A conformal image of the disc, of degree 7

The region is the image of |z| < 1 under f = z + z²/2 + z³/3 + z⁴/4 + 2z⁵/15 + z⁶/18 + z⁷/21. Bound the lowest eigenvalue λ of the continuum −∇² with a hard wall.

Bounds are rounded outwards (lower ones down, upper ones up). Gaps and percentages come from the printed bounds.

Here f′ = 1 + z + z² + z³ + 2z⁴/3 + z⁵/3 + z⁶/3. As (1 − z)f′ = 1 − z⁴/3 − z⁵/3 − z⁷/3 has a positive real part, f is close-to-convex and so one-to-one (Kaplan). Pulled back to the disc, with z = r exp(iθ), the problem is −∇²ψ = λ|f′|²ψ. The area is π(1 + 1/2 + 1/3 + 1/4 + 4/45 + 1/54 + 1/63) ≤ 2.20662π, so with j = 2.4048255…, Faber–Krahn gives λ ≥ j²/2.20662 ≥ 2.620. The trial state 1 − r² gives λ ≤ 1/(1/6 + 1/24 + 1/60 + 1/120 + 2/945 + 1/3024 + 1/4536) ≤ 4.238. The torsion function solves −∇²w₁ = |f′|² term by term:

source | term of w₁ | ∫source×w₁/π
1 | (1 − r²)/4 | 59/288
r² | (1 − r⁴)/16 | 0.072930
r⁴ | (1 − r⁶)/36 | 0.038002
r⁶ | (1 − r⁸)/64 | 0.023461
4r⁸/9 | (1 − r¹⁰)/225 | 0.007099
r¹⁰/9 | (1 − r¹²)/1296 | 0.001288
r¹²/9 | (1 − r¹⁴)/1764 | 0.000978
2r × cos θ | (r − r³)/4 × cos θ | 0.082374
2r³ × cos θ | (r − r⁵)/12 × cos θ | 0.043129
2r⁵ × cos θ | (r − r⁷)/24 × cos θ | 0.026705
4r⁷/3 × cos θ | (r − r⁹)/60 × cos θ | 0.012144
4r⁹/9 × cos θ | (r − r¹¹)/270 × cos θ | 0.002943
2r¹¹/9 × cos θ | (r − r¹³)/756 × cos θ | 0.001119
2r² × cos 2θ | (r² − r⁴)/6 × cos 2θ | 211/7560
2r⁴ × cos 2θ | (r² − r⁶)/16 × cos 2θ | 0.017232
4r⁶/3 × cos 2θ | (r² − r⁸)/45 × cos 2θ | 19/2430
2r⁸/3 × cos 2θ | (r² − r¹⁰)/144 × cos 2θ | 0.002837
4r¹⁰/9 × cos 2θ | (r² − r¹²)/315 × cos 2θ | 0.001436
2r³ × cos 3θ | (r³ − r⁵)/8 × cos 3θ | 31/2880
4r⁵/3 × cos 3θ | (r³ − r⁷)/30 × cos 3θ | 0.004863
2r⁷/3 × cos 3θ | (r³ − r⁹)/108 × cos 3θ | 0.001759
2r⁹/3 × cos 3θ | (r³ − r¹¹)/168 × cos 3θ | 0.001332
4r⁴/3 × cos 4θ | (r⁴ − r⁶)/15 × cos 4θ | 13/5400
2r⁶/3 × cos 4θ | (r⁴ − r⁸)/72 × cos 4θ | 0.000869
2r⁸/3 × cos 4θ | (r⁴ − r¹⁰)/126 × cos 4θ | 0.000657
2r⁵/3 × cos 5θ | (r⁵ − r⁷)/36 × cos 5θ | 1/2592
2r⁷/3 × cos 5θ | (r⁵ − r⁹)/84 × cos 5θ | 0.000291
2r⁶/3 × cos 6θ | (r⁶ − r⁸)/42 × cos 6θ | 1/7056

The last column adds up to m₁ ≤ 0.59774. The disc with the same torsional rigidity πm₁ has a lower level (Kohler-Jobin), so λ ≥ j²/√(8m₁) ≥ 2.6446. Iterate −∇²wₙ₊₁ = |f′|²wₙ exactly, with mₙ = ∫|f′|²wₙ/π and m₀ = area/π. Then wₙ has the energy m₂ₙ₋₁/m₂ₙ, an upper bound, and the variance m₂ₙ₋₂/m₂ₙ − (m₂ₙ₋₁/m₂ₙ)². From below, Payne–Rayner's (∫ψ)² ≥ (4π/λ)∫ψ² gives λ²ⁿ⁺¹ ≥ 4/m₂ₙ, and Temple can use λ₂ ≥ 5.24, twice Faber–Krahn's bound (Krahn–Szegő).

n | m₂ₙ₋₁ | m₂ₙ | variance | Payne–Rayner | Temple | upper | Temple's gap/upper | time so far
1 | 0.5977376 | 0.2168264 | 2.5772 | 2.6423 | 1.718 | 2.7568 | 38% | 5 ms
2 | 0.08117540 | 0.03054683 | 0.0363 | 2.6510 | 2.643 | 2.658 | 0.56% | 30 ms
3 | 0.01150566 | 0.004334440 | 0.00123 | 2.6520 | 2.65399 | 2.654475 | 0.018% | 0.1 s

The best mixtures of the first two, three and four iterates put λ in [2.6481, 2.6549], [2.654349, 2.654366] and [2.654364, 2.654366]. Against the last upper bound, Faber–Krahn is 1.3% too low, and Kohler-Jobin 0.37%.